Onsager's bound for 60 ions in a round harmonic trap

60 classical point ions move in three dimensions: 30 of kind A (charge q = 1) and 30 of kind B (charge q = 8). A pair at distance r has the energy qq′/r, and the trap gives each particle qρ²/2, where ρ is its distance from the centre. Enclose the lowest energy E₀.

Bounds are rounded outwards (lower ones down, upper ones up). Gaps come from the printed bounds.

Onsager's idea is to smear each charge over a ball of radius a. By Newton's theorem that can only lower the repulsions, and it adds the self-energy 3q²/(5a). The result is a charged fluid, whose energy is convex in its density, so it can't lie below the fluid's equilibrium.

The fluid. A layer that encloses the charge y balances at ρ³ = y, and adds (3/2)(y²)^(1/3) per unit charge, whose integral is 0.9(y⁵)^(1/3). Here y runs from 0 to 270, so ρ runs from 0 to 6.4633 and the energy is 10151.15.

Smearing also raises a particle's trap energy by (3/10)qa². The two costs are least at a³ = q, when the ball has the fluid's density, and then total 0.9q²/a. The table uses the unrounded a.
kind | a | cost each | cost in all
A | 1 | 0.9 | 27.00
B | 2 | 28.8 | 864.00
Subtracting 891.00 gives E₀ ≥ 9260.1.

The best of 300 numerical descents gives 9260.1 ≤ E₀ ≤ 9271.9. Its particles lie at these ρ:
kind | fluid | crystal | 2a | median distance to the nearest particle of any kind
A | 0.00–6.46 | 8 at 2.62–3.00, 22 at 5.68–5.95 | 2.00 | 2.17
B | 0.00–6.46 | 3 at 1.93–2.07, 1 at 2.72, 26 at 4.79–5.14 | 4.00 | 2.62

Overlapping balls account for 13.0% of the gap (uncertified, from unrounded values): 13 AA pairs within 2.00, the closest at 1.61 (0.1%); 100 AB pairs within 3.00, the closest at 2.50 (1.5%) and 86 BB pairs within 4.00, the closest at 3.22 (11.4%). The rest is the smeared crystal's energy above the fluid's. Relative to the correlation energy, 879.3, by which the crystal undercuts the 10151.15 of the fluid, the gap is 1.3%. Other shapes, each at its best size, do no better:
smearing | lower bound | gap
hollow spheres | 9215.6 | 6.4%
Gaussian clouds | 9229.9 | 4.8%
balls of one radius, 1.933 | 9243.2 | 3.3%

By the virial theorem the trap holds a third of E₀, so in any ground state its energy is between 3086.7 and 3090.7.